Umbrella motion of formanilide

Let x measure the pyramidal distortion at N in formanilide (SMILES O=CNc1ccccc1), as mass-weighted distance from planarity along a relaxed path, in units of 2.2 √u Å. In cm⁻¹, on the whole line,

H = −3.48 d²/dx² + V, V = 1085x² − 146x⁴ + 12x⁶.

V was fitted to MP2/def2-TZVP energies for |x| ≤ 1.5 (rms error 0.8 cm⁻¹); the rounded numbers define H. Bound the lowest even and odd levels, E₀ and E₁, and their difference δ. All claims are about this model, not about experiment.

Bounds, including derived ones and any figure marked "at most", are rounded outwards (lower ones down, upper ones up). Widths, ratios and the percentage come from the printed numbers.

V has a single minimum, at x = 0, with harmonic quantum 122.9. A tangent to V as a function of x² is an oscillator that lies under it:

V ≈ −0.06 + 640.926x² + (0.0016 + 12x²)(x² − 6.0834)².

Dropping the last term gives E₀ ≥ 47.1, from −0.06 + √(3.48·640.926). That falls short of the best upper bound below by 23% of the zero-point energy, 61.10. The tangent at x² = 6.0834 gives E₁ ≥ 141.6, from −0.06 + 3√(3.48·640.926).

Bazley and Fox keep part of what was dropped: R² ≥ RPR for any projector P. For that take

V = −1389.312 + 848.84x² + (26.8 + 12x²)(x² − 7.2)².

Its oscillator has states |n⟩ at −1389.312 + 54.3504(2n + 1), and R = x² − 7.2 has ⟨n|R|n⟩ = 0.03201(2n + 1) − 7.2 and ⟨n + 2|R|n⟩ = 0.03201√((n + 1)(n + 2)). The rest of V is 26.8R² + 12(xR)². With P on the first N states of a given parity (in the last square, on x times those), only finitely many levels move. For N = 1, R|0⟩ = −7.168|0⟩ + 0.04528|2⟩ and xR|1⟩ = −1.271|0⟩ − 1.773|2⟩ + 0.02806|4⟩, so the even block is

[61.4, 18.4, −0.4; 18.4, −1079.8, −0.6; −0.4, −0.6, −900.1],

with lowest eigenvalue at least −1081; the first unmoved even level is −682.8. The smaller of the two bounds E₀, and is still below the tangent bound. Upper ends in the table are Ritz values in the same N + 2 states.

N | E₀ | E₁ | δ | width/final δ | time
1 | [−1081, 62] | [−974, 183] | [−1036, 1264] | 19 | 10 ms
2 | [−830, 62] | [−725, 183] | [−787, 1013] | 15 | 9 ms
3 | [−585, 62] | [−480, 183] | [−542, 768] | 11 | 10 ms
4 | [−342, 62] | [−239, 183] | [−301, 525] | 6.8 | 9 ms
5 | [−104, 62] | [−1, 183] | [−63, 287] | 2.9 | 10 ms
6 | [61.0957826580, 61.0957826656] | [182.578721214, 182.578721311] | [121.48293, 121.48294] | 8.2×10⁻⁸ | 10 ms
7 | [61.0957826654, 61.0957826656] | [182.578721310, 182.578721311] | [121.48293, 121.48294] | 8.2×10⁻⁸ | 10 ms

The two brackets separate at N = 6. At N = 3 the lower bound on E₀ is off by at most 650 and the upper one by at most 0.91. The last row also gives E₂ in [302.63831, 302.63832] and E₃ in [421.26264, 421.26265]. So the fundamental of formanilide is 0.9885 times the harmonic one, and the next spacing, in [120.059588, 120.059599], is provably smaller than δ.

With the same V and other masses, and R chosen afresh for each:

change | kinetic coefficient | N | E₀ | δ | lower end/121.48293
D for H on N | 3.48 | 7 | [61.0957, 61.0958] | [121.48, 121.49] | 1.00
T for H on N | 3.47 | 7 | [61.0084, 61.0085] | [121.31, 121.32] | 0.999

Gaps and ratios use the printed bounds unless stated. Intermediate decimals and uncertified values are each rounded from full precision. The final bounds are the row N = 7, and the worked block is the row N = 1.